Klein–Gordon levels of a spinless particle in a half-screened charge, from both sides

In the continuum in three dimensions (ħ = c = 1, unit mass), (E − V)²ψ = (1 − ∇²)ψ with V = −0.6(1 + e^(−0.05r))/r. The less singular solution is taken at r = 0. Bound the lowest positive E for ℓ = 1, ℓ = 2 and ℓ = 3. Errors are relative to the binding energy 1 − E.

Bounds are rounded outwards (lower ones down, upper ones up). Errors come from the printed numbers.

In each sector, and for any φ(r), completing a square gives 1 − ∇² ≥ M = 1 + φ′ + (2ℓ + 2)φ/r − φ². A solution needs (E − V)² ≥ M somewhere, and V ≤ 0, so E ≥ inf L with L = V + √M. From above, a trial energy E < 1 is at or above the level once ⟨(E − V)²⟩ ≥ 1 + ⟨p²⟩ in some state, so any reduced radial function u gives E ≤ ⟨V⟩ + √(1 + ⟨p²⟩ − ⟨V²⟩ + ⟨V⟩²). From a simple start, and with coefficients from convex optimization, each step adds the term that does best and can be rounded and proved in interval arithmetic, with near ties going to the shorter formula. A few of the others, picked by rank, are compared with it, using unrounded and uncertified optima. The tables give L at a few radii, the lower bound's error, and the time to round and prove it. Errors are measured from the middle of a validated node count's interval.

Take ℓ = 1. As V ≥ −1.2/r, N = ½ + √(2.25 − 1.44) ≈ 1.40000 gives E ≥ N/√(N² + 1.44) ≥ 0.759 (13%).
1. With φ = 0.64/r + 0.623, M = 1.5104/r² + 1.69456/r + 0.611871 and L ≥ 0.782, tightest at r ≈ 1.3 and ∞.
2. Adding 1/(10 + r) removes 88% of the error. That gain would be 96% as large with e^(−0.1r) and 45% with r/(1 + r). With φ = 0.6/r + 0.617 + 0.37/(10 + r), M = 1.44/r² + 1.7276/r + 0.619311 + 1.036/(r(10 + r)) − 0.45658/(10 + r) − 0.5069/(10 + r)² and L ≥ 0.78674, tightest at r ≈ 2.1.
3. Adding r e^(−0.1r) removes 99% of the error. That gain would be about as large with e^(−0.2r) and 54% with 1/√r. With φ = 0.6/r + 0.616 + 0.3333/(10 + r) + 0.002362r e^(−0.1r), φ′ + 4φ/r = 1.8/r² + 2.464/r + 0.3333(40 + 3r)/(r(10 + r)²) + 0.0002362(50 − r)e^(−0.1r) and L ≥ 0.7874021, tightest at r ≈ 1.3 and 4.1.
A node count gives 0.78740994 < E < 0.78740995.
step | L(0.4) | L(1.2) | L(2.3) | L(4.1) | L(7) | error | time
1 | 0.8097 | 0.7821 | 0.7849 | 0.7904 | 0.7945 | 2.5% | 50 ms
2 | 0.78986 | 0.78731 | 0.78676 | 0.78769 | 0.78962 | 0.32% | 80 ms
3 | 0.7874466 | 0.7874025 | 0.7874065 | 0.7874028 | 0.7874862 | 0.0037% | 0.2 s
u = r² e^(−0.88r) has ⟨p²⟩ = 0.7744, ⟨V⟩ ≈ −0.50002 and ⟨V²⟩ ≈ 0.34253, so the root is about 1.29688 and E ≤ 0.7969 (4.5%). u = r^1.4 e^(−0.647r) has ⟨p²⟩ ≈ 0.897019286, ⟨V⟩ ≈ −0.526644984 and ⟨V²⟩ ≈ 0.447632701, so the root is about 1.314055373 and E ≤ 0.78741039 (0.00021%). The Schrödinger level, near 0.8471 with its rest mass, is too high by about 28%.

Take ℓ = 2. As V ≥ −1.2/r, N = ½ + √(6.25 − 1.44) ≈ 2.69317 gives E ≥ N/√(N² + 1.44) ≥ 0.9134 (41%).
1. With φ = 0.6/r + 0.353, M = 2.64/r² + 1.6944/r + 0.875391 and L ≥ 0.9353, tightest at r ≈ 5.4.
2. Adding r e^(−0.1r) removes 90% of the error. That gain would be 99.9% as large with r/(100 + r²). With φ = 0.44/r + 0.346 + 0.00926r e^(−0.1r), M = 2.0064/r² + 1.77152/r + 0.880284 + 0.0566712e^(−0.1r) − 0.00733392r e^(−0.1r) − 0.0000857476r²e^(−0.2r) and L ≥ 0.93807, tightest at r ≈ 4.2 and 11.
3. Adding 1/(20 + r) removes 84% of the error. That gain would be 92% as large with e^(−r). With φ = 0.316/r + 0.3457 + 0.0026r e^(−0.1r) + 1.065/(20 + r), φ′ + 6φ/r = 1.58/r² + 2.0742/r + 0.00026(70 − r)e^(−0.1r) + 5.325(24 + r)/(r(20 + r)²) and L ≥ 0.938326, tightest at r ≈ 3.1 and 8.3.
A node count gives 0.93837617 < E < 0.93837618.
step | L(2) | L(4.7) | L(7.5) | L(11) | L(20) | error | time
1 | 0.9721 | 0.9356 | 0.9366 | 0.9393 | 0.9422 | 5.0% | 50 ms
2 | 0.94572 | 0.93811 | 0.93827 | 0.93808 | 0.93930 | 0.50% | 0.1 s
3 | 0.938535 | 0.938355 | 0.938330 | 0.938378 | 0.939059 | 0.081% | 0.2 s
u = r³ e^(−0.44r) has ⟨p²⟩ = 0.1936, ⟨V⟩ ≈ −0.1511657 and ⟨V²⟩ ≈ 0.0288167, so the root is about 1.0897864 and E ≤ 0.93863 (0.41%). u = r^2.65 e^(−0.388r) has ⟨p²⟩ ≈ 0.19354713, ⟨V⟩ ≈ −0.15094624 and ⟨V²⟩ ≈ 0.02970517, so the root is about 1.08932398 and E ≤ 0.9383778 (0.0026%).

Take ℓ = 3. As V ≥ −1.2/r, N = ½ + √(12.25 − 1.44) ≈ 3.78786 gives E ≥ N/√(N² + 1.44) ≥ 0.9533 (85%).
1. With φ = 0.9/r + 0.23, M = 5.49/r² + 1.426/r + 0.9471 and L ≥ 0.9731, tightest at r ≈ 11 and ∞.
2. Adding 1/(50 + r) removes 99.7% of the error. That gain would be 99.7% as large with e^(−0.02r). With φ = 0.2122/r + 0.1977 + 5.1236/(50 + r), M = 1.44037116/r² + 1.49769612/r + 0.96091471 + 38.81434416/(r(50 + r)) − 2.02587144/(50 + r) − 31.37487696/(50 + r)² and L ≥ 0.9747273, tightest at r ≈ 11 and 26.
3. Adding r e^(−0.1r) removes 86% of the error. That gain would be 98% as large with e^(−0.2r). With φ = 0.2122/r + 0.1984 + 5.043/(50 + r) + 0.0001513r e^(−0.1r), φ′ + 8φ/r = 1.4854/r² + 1.5872/r + 5.043(400 + 7r)/(r(50 + r)²) + 0.00001513(90 − r)e^(−0.1r) and L ≥ 0.97473116, tightest at r ≈ 9.0 and 20.
A node count gives 0.974731811 < E < 0.974731812.
step | L(6) | L(9.9) | L(15) | L(21) | L(30) | error | time
1 | 0.9823 | 0.9735 | 0.9739 | 0.9751 | 0.9759 | 6.5% | 40 ms
2 | 0.9747780 | 0.9747287 | 0.9747296 | 0.9747293 | 0.9747297 | 0.018% | 0.2 s
3 | 0.97473183 | 0.97473122 | 0.97473143 | 0.97473123 | 0.97473951 | 0.0026% | 0.3 s
u = r⁴ e^(−0.29r) has ⟨p²⟩ = 0.0841, ⟨V⟩ ≈ −0.0659486 and ⟨V²⟩ ≈ 0.0052973, so the root is about 1.0407458 and E ≤ 0.974798 (0.26%). u = r^3.6 e^(−0.263r) has ⟨p²⟩ ≈ 0.08553156, ⟨V⟩ ≈ −0.06662940 and ⟨V²⟩ ≈ 0.00553106, so the root is about 1.04136448 and E ≤ 0.9747351 (0.013%).

Without the node counts, the best bounds above put the steps from one of these levels to the next between 0.150915 and 0.150976, and between 0.036353 and 0.036410.